Ising triangular-lattice fragment of five spins with a uniform cavity mode

With Pauli matrices X, Y, Z, and no cut-off on the quanta, whose energy is the unit,
H = h + a†a + gV(a + a†), g = 0.4,
h = 0.5(X₁ + X₂ + X₃ + X₄ + X₅) − 0.5(Z₁Z₂ + Z₂Z₃ + Z₃Z₄ + Z₃Z₅ + Z₄Z₅),
V = Z₁ + Z₂ + Z₃ + Z₄ + Z₅.
Enclose the lowest energy E.

Bounds are rounded outwards (lower ones down, upper ones up). Gaps come from the printed numbers.

h has the lowest level −3.296. With |A|² = A†A, dropping |a + gV|² leaves h − 0.16V² ≥ −6.785, where
V² = 5 + 2(Z₁Z₂ + Z₁Z₃ + Z₁Z₄ + Z₁Z₅ + Z₂Z₃ + Z₂Z₄ + Z₂Z₅ + Z₃Z₄ + Z₃Z₅ + Z₄Z₅).
The bound ignores the commutators
C = [h, V] = −i(Y₁ + Y₂ + Y₃ + Y₄ + Y₅),
D = [V, C] = −2(X₁ + X₂ + X₃ + X₄ + X₅),
C†C = 5 + 2(Y₁Y₂ + Y₁Y₃ + Y₁Y₄ + Y₁Y₅ + Y₂Y₃ + Y₂Y₄ + Y₂Y₅ + Y₃Y₄ + Y₃Y₅ + Y₄Y₅).

Eigenstates have ⟨[H, Va]⟩ = ⟨(C − V)a − gV²⟩ = 0. Adding cg times this and its adjoint turns the square into |a + g(1 − c)V − gcC|², and leaves h − g²[(1 + c²)V² − c(1 − c)D + c²C†C]. Its lowest level, a lower bound on E for any c, is at least −6.782 at c = 0.01, −6.780 at 0.02, −6.779 at 0.03, −6.779 at 0.05 and −6.798 at 0.1 (near the best of eleven values tried, 10 ms in all). For c = 0.03 the operator is
h − 0.160144V² + 0.004656D − 0.000144C†C = −0.80144 + 0.490688(X₁ + X₂ + X₃ + X₄ + X₅) − 0.000288(Y₁Y₂ + Y₁Y₃ + Y₁Y₄ + Y₁Y₅ + Y₂Y₃ + Y₂Y₄ + Y₂Y₅ + Y₃Y₄ + Y₃Y₅ + Y₄Y₅) − 0.820288(Z₁Z₂ + Z₂Z₃ + Z₃Z₄ + Z₃Z₅ + Z₄Z₅) − 0.320288(Z₁Z₃ + Z₁Z₄ + Z₁Z₅ + Z₂Z₄ + Z₂Z₅).

The adiabatic bound works with the coordinate q = (a + a†)/2 instead. The zero-point energy of an oscillator of frequency κ gives a†a ≥ (1 − κ²)q² − (1 − κ)/2, and what is left can be minimized at each q. The lowest level of h + 0.8qV is concave in q, so it lies above its chords, and its slope is at most 4 in size. At q = 0, ±0.4, …, ±2.4 it is at least −3.297, −4.602, −6.093, −7.625, −9.178, −10.743, −12.316. With κ = 0.05 the worst piece is −2.918 − 3.9125q + 0.9975q² − 0.475, at q ≈ 1.961, so E ≥ −7.230. A finer and wider grid gives −7.229 at κ = 0.05, and a coherent state at q = 2 gives E ≤ −6.742.

Ritz gives −4.546 with 1 quantum, −5.332 with 2, −6.183 with 4, −6.697 with 8 and −6.7497762 with 16. From below, E ≥ x if every 32×32 pivot Fₙ = h + n − x − (n + 1)g²VFₙ₊₁⁻¹V is positive, where a completed square shows Fₙ ≥ n/2 for large n. With that and Ritz at 35 quanta, E is in [−6.7497840, −6.7497839] (60 ms). Relative to the shift from h's level (≈ 3.45) the gaps are 1.0% (square), 0.85% (commutator) and 14% (adiabatic).

uncertified means | h | V² | D | C†C
lowest level at c = 0 | −2.96 | 23.91 | 2.33 | 4.49
at c = 0.03 | −2.95 | 23.96 | 2.28 | 4.52
Ritz state, with ⟨a†a⟩ ≈ 3.8 | −2.91 | 24.17 | 2.00 | 4.95

As g varies, with the lower bounds on the left:
g | square | commutator (c) | adiabatic (κ) | E | coherent state
0.1 | −3.465 | −3.462 (0.1) | −3.689 (0.6) | [−3.444, −3.443] | −3.390
0.2 | −4.044 | −4.037 (0.1) | −4.406 (0.25) | [−3.998, −3.997] | −3.974
0.3 | −5.142 | −5.134 (0.05) | −5.561 (0.1) | [−5.099, −5.098] | −5.088
0.4 | −6.785 | −6.779 (0.03) | −7.229 (0.05) | [−6.750, −6.749] | −6.742
0.6 | −11.663 | −11.659 (0.02) | −12.134 (0.05) | [−11.639, −11.638] | −11.636
0.8 | −18.603 | −18.600 (0.01) | −19.085 (0) | [−18.586, −18.585] | −18.584